Density-matrix bounds for HBeNH₂ as N–Be–H1 bends, (6e, 7o)

The model geometry is planar C2v, with these bond lengths in Å: Be–N 1.51; Be–H1 1.34; N–H2, N–H3 1.01. Angles: N–Be–H1 180°, H2–N–Be 125°. From there the angle N–Be–H1 is set to θ = 90°, 105°, 120°, 135°, 150°, 165° and 180°, the two arms turning rigidly in the molecular plane, so that the dihedral H2–N–Be–H1 is 180°. At each point H is the Coulomb Hamiltonian of 6 electrons in the 7 natural orbitals of a ¹A′ CASSCF/cc-pVDZ solution, with 4 inner orbitals (4 a′) kept full. This finite model is defined by its integrals in double precision, and its lower bounds say nothing about the continuum.

Orbitals at 165° (Cs labels; main atomic weights; outer means beyond the valence shells):
1 (a′): σ(Be–N); N 2p 55%, N 2s 25%
2 (a″): N 2pπ
3 (a′): σ(Be–H1); H1 1s 69%, Be 2s 18%
4 (a″): partly outer N p
5 (a′): σ*(Be–N, Be–H1); Be 2s 59%, H1 1s 22%
6 (a′): Be 2p
7 (a′): partly outer

E(θ) is H's lowest singlet eigenvalue, in millihartree (mEh) from −70.859 hartree. The correlation energy will mean its depth below the restricted Hartree–Fock solution of H that is reached from Φ, the closed-shell determinant of these orbitals with most weight in that state. How do the lower bounds hold up along this path, and do MP2 or coupled cluster fall below them?

Energy bounds are rounded outwards (lower ones down, upper ones up), and MP2, CCSD and CCSD(T) energies towards E. The bounds' gaps, and the percentages that follow, come from the printed numbers.

⟨H⟩ is linear in the one- and two-electron density matrices (the moments), so its minimum under conditions that every state obeys is a lower bound, here certified in interval arithmetic. The minimizing moments are called the optimum. With annihilators a, occupations n = a†a and their total N, ⟨B†B⟩ ≥ 0 for any linear combination B of monomials aa (D), a†a† (Q) or a†a (G). For aaa (T1) or a†aa (T2), the three-electron terms cancel in ⟨B†B + BB†⟩ ≥ 0. The moments are spin-invariant, and obey the sum rules ⟨X(N − 6)⟩ = ⟨XS_z⟩ = 0 for X = 1 or a†a.

Full CI gives the trial state Ψ (¹A′), which is numerically exact, so the gaps below are the lower bounds' own slack.
θ | natural occupations | weight of Φ | correlation energy | E ≤
90° | 1.98 1.97 1.95 0.04 0.03 0.02 0.01 | 0.95 | 69.5 | 14.820
105° | 1.98 1.97 1.96 0.03 0.03 0.02 0.01 | 0.96 | 66.4 | −13.135
120° | 1.98 1.97 1.96 0.03 0.03 0.02 0.01 | 0.96 | 64.2 | −32.590
135° | 1.98 1.97 1.97 0.03 0.03 0.02 0.01 | 0.96 | 62.8 | −46.271
150° | 1.98 1.97 1.97 0.02 0.02 0.01 0.01 | 0.96 | 61.9 | −55.544
165° | 1.98 1.98 1.97 0.02 0.02 0.01 0.01 | 0.97 | 61.5 | −61.070
180° | 1.98 1.98 1.97 0.02 0.02 0.01 0.01 | 0.97 | 61.4 | −62.921

Lower bounds, with each gap as a share of the correlation energy:
θ | DQ | DQG | DQG+T1 | DQG+T1+T2
90° | −109.6 (179%) | 12.58 (3.2%) | 14.104 (1.0%) | 14.710 (0.16%)
105° | −129.4 (175%) | −15.095 (3.0%) | −13.751 (0.93%) | −13.237 (0.15%)
120° | −144.8 (175%) | −34.404 (2.8%) | −33.170 (0.90%) | −32.687 (0.15%)
135° | −156.2 (175%) | −48.017 (2.8%) | −46.855 (0.93%) | −46.366 (0.15%)
150° | −162.2 (172%) | −57.311 (2.9%) | −56.156 (0.99%) | −55.638 (0.15%)
165° | −165.3 (169%) | −62.793 (2.8%) | −61.667 (0.97%) | −61.163 (0.15%)
180° | −166.6 (169%) | −64.616 (2.8%) | −63.506 (0.95%) | −63.012 (0.15%)
mean seconds | 0.06 | 0.1 | 0.2 | 1.6

Next is the DQG optimum, uncertified. An eigenvalue is the least value of a condition's mean square over B with coefficients of norm 1 (– if above −10⁻⁵).
θ | DQG gap | largest difference from Ψ's occupations | T1 eigenvalue | T2 eigenvalue | gap closed by T1
90° | 2.24 | 0.0035 | −0.0031 | −0.0052 | 68%
105° | 1.960 | 0.0030 | −0.0028 | −0.0047 | 69%
120° | 1.814 | 0.0027 | −0.0026 | −0.0043 | 68%
135° | 1.746 | 0.0026 | −0.0024 | −0.0038 | 67%
150° | 1.767 | 0.0026 | −0.0022 | −0.0029 | 65%
165° | 1.723 | 0.0026 | −0.0021 | −0.0028 | 65%
180° | 1.695 | 0.0026 | −0.0021 | −0.0027 | 65%

At 90°, where the DQG gap is largest in mEh, Ψ has the leading weights |2220000⟩ 0.952, |2202000⟩ 0.021, |2020200⟩ 0.0088 (digits are occupations of that point's natural orbitals, in order). The DQG optimum violates T1, for example on orbitals 1 [σ(Be–N)], 2 [N 2pπ], 3 [σ(Be–H1)], 5 [π*(Be–N)] and 6 [σ*(Be–N)]. Take B₁ = a₆↑a₃↑a₁↑ and B₂ = a₅↑a₂↑a₁↑ (braces are anticommutators).
rounded mean of | Ψ | DQG
{B₁†, B₁} = n₁↑n₃↑n₆↑ + (1−n₁↑)(1−n₃↑)(1−n₆↑) = 1 − n₁↑ − n₃↑ − n₆↑ + n₁↑n₃↑ + n₁↑n₆↑ + n₃↑n₆↑ | 0.0006 | −0.0002
{B₂†, B₂} = n₁↑n₂↑n₅↑ + (1−n₁↑)(1−n₂↑)(1−n₅↑) | 0.0001 | −0.0003
{B₁†, B₂} = [n₁↑ + (1−n₁↑)]a†₃↑a†₆↑a₅↑a₂↑ = a†₃↑a†₆↑a₅↑a₂↑ | 0.0000 | 0.0009
The last column's −0.0003 for B₂ is already impossible, and the cross term makes it worse. For B = B₁ − B₂, ⟨B†B + BB†⟩ = −0.0002 − 0.0003 − 2×0.0009 = −0.0023, against 0.0007 in Ψ. Alone, this 2×2 block gives E ≥ 12.63, closing 2.2% of the gap.

That optimum also violates T2, for example on orbitals 2 [N 2pπ], 3 [σ(Be–H1)], 4 [σ*(Be–H1)] and 5 [π*(Be–N)]. Take B₁ = a†₄↓a₅↓a₅↑ and B₂ = a†₃↑a₅↑a₂↑.
rounded mean of | Ψ | DQG
{B₁†, B₁} = (1−n₄↓)n₅↑n₅↓ + n₄↓(1−n₅↑)(1−n₅↓) = n₄↓ − n₄↓n₅↑ − n₄↓n₅↓ + n₅↑n₅↓ | 0.0303 | 0.0288
{B₂†, B₂} = n₂↑(1−n₃↑)n₅↑ + (1−n₂↑)n₃↑(1−n₅↑) | 0.0007 | 0.0001
{B₁†, B₂} = −[n₅↑ + (1−n₅↑)]a†₃↑a†₅↓a₄↓a₂↑ = −a†₃↑a†₅↓a₄↓a₂↑ | −0.0016 | −0.0056
In the last column the cross term's size exceeds the Cauchy–Schwarz limit √(0.0288×0.0001) = 0.0017. For B = B₁ + 4B₂, ⟨B†B + BB†⟩ = 0.0288 + 16×0.0001 − 8×0.0056 = −0.0144, against 0.0287 in Ψ. Alone, this 2×2 block gains next to nothing.

At 165°, Ψ has the leading weights |2220000⟩ 0.965, |2022000⟩ 0.0076, |1121100⟩ 0.0050. The DQG optimum violates T1, for example on orbitals 1 [σ(Be–N)], 2 [N 2pπ] and 4 [partly outer N p]. For B = a₄↑a₂↑a₁↑, {B†, B} = n₁↑n₂↑n₄↑ + (1−n₁↑)(1−n₂↑)(1−n₄↑) = 1 − n₁↑ − n₂↑ − n₄↑ + n₁↑n₂↑ + n₁↑n₄↑ + n₂↑n₄↑ has the rounded mean 0.0000 in Ψ, but −0.0008 in that optimum. Alone, this inequality gives E ≥ −62.701, closing 5.3% of the gap.

That optimum also violates T2, for example on orbitals 2 [N 2pπ], 4 [partly outer N p] and 5 [σ*(Be–N, Be–H1)]. For B = a†₅↓a₄↑a₂↑, {B†, B} = n₂↑n₄↑(1−n₅↓) + (1−n₂↑)(1−n₄↑)n₅↓ = n₅↓ + n₂↑n₄↑ − n₂↑n₅↓ − n₄↑n₅↓ has the mean 0.0005 in Ψ, but −0.0007 in that optimum. Alone, this inequality gives E ≥ −62.779, closing 0.8% of the gap.

MP2, CCSD (iterated from the CISD amplitudes) and CCSD(T) are floating-point values for the same H, on the restricted Hartree–Fock solution that Φ relaxes to.
θ | HOMO–LUMO gap (hartree) | MP2 | CCSD | CCSD(T)
90° | 0.74 | 33.1 | 14.978 | 14.907
105° | 0.80 | 3.8 | −12.993 | −13.052
120° | 0.85 | −16.6 | −32.454 | −32.508
135° | 0.89 | −30.9 | −46.137 | −46.190
150° | 0.92 | −40.5 | −55.413 | −55.465
165° | 0.93 | −46.2 | −60.939 | −60.992
180° | 0.93 | −48.1 | −62.790 | −62.842
All the values shown lie above the upper bounds, and so above E.

One point's lower bound and another's upper bound enclose E(90°) − E(180°), which the trial energies put at 77.741.
conditions | at least | at most | width over that
DQG | 12.58 − (−62.921) = 75.501 | 14.820 − (−64.616) = 79.436 | 5.1%
DQG+T1 | 14.104 − (−62.921) = 77.025 | 14.820 − (−63.506) = 78.326 | 1.7%
DQG+T1+T2 | 14.710 − (−62.921) = 77.631 | 14.820 − (−63.012) = 77.832 | 0.26%
DQG proves that 180° is the lowest of these points in this orbital space, whereas DQ cannot rule out 90°, 105°, 120°, 135°, 150° or 165°.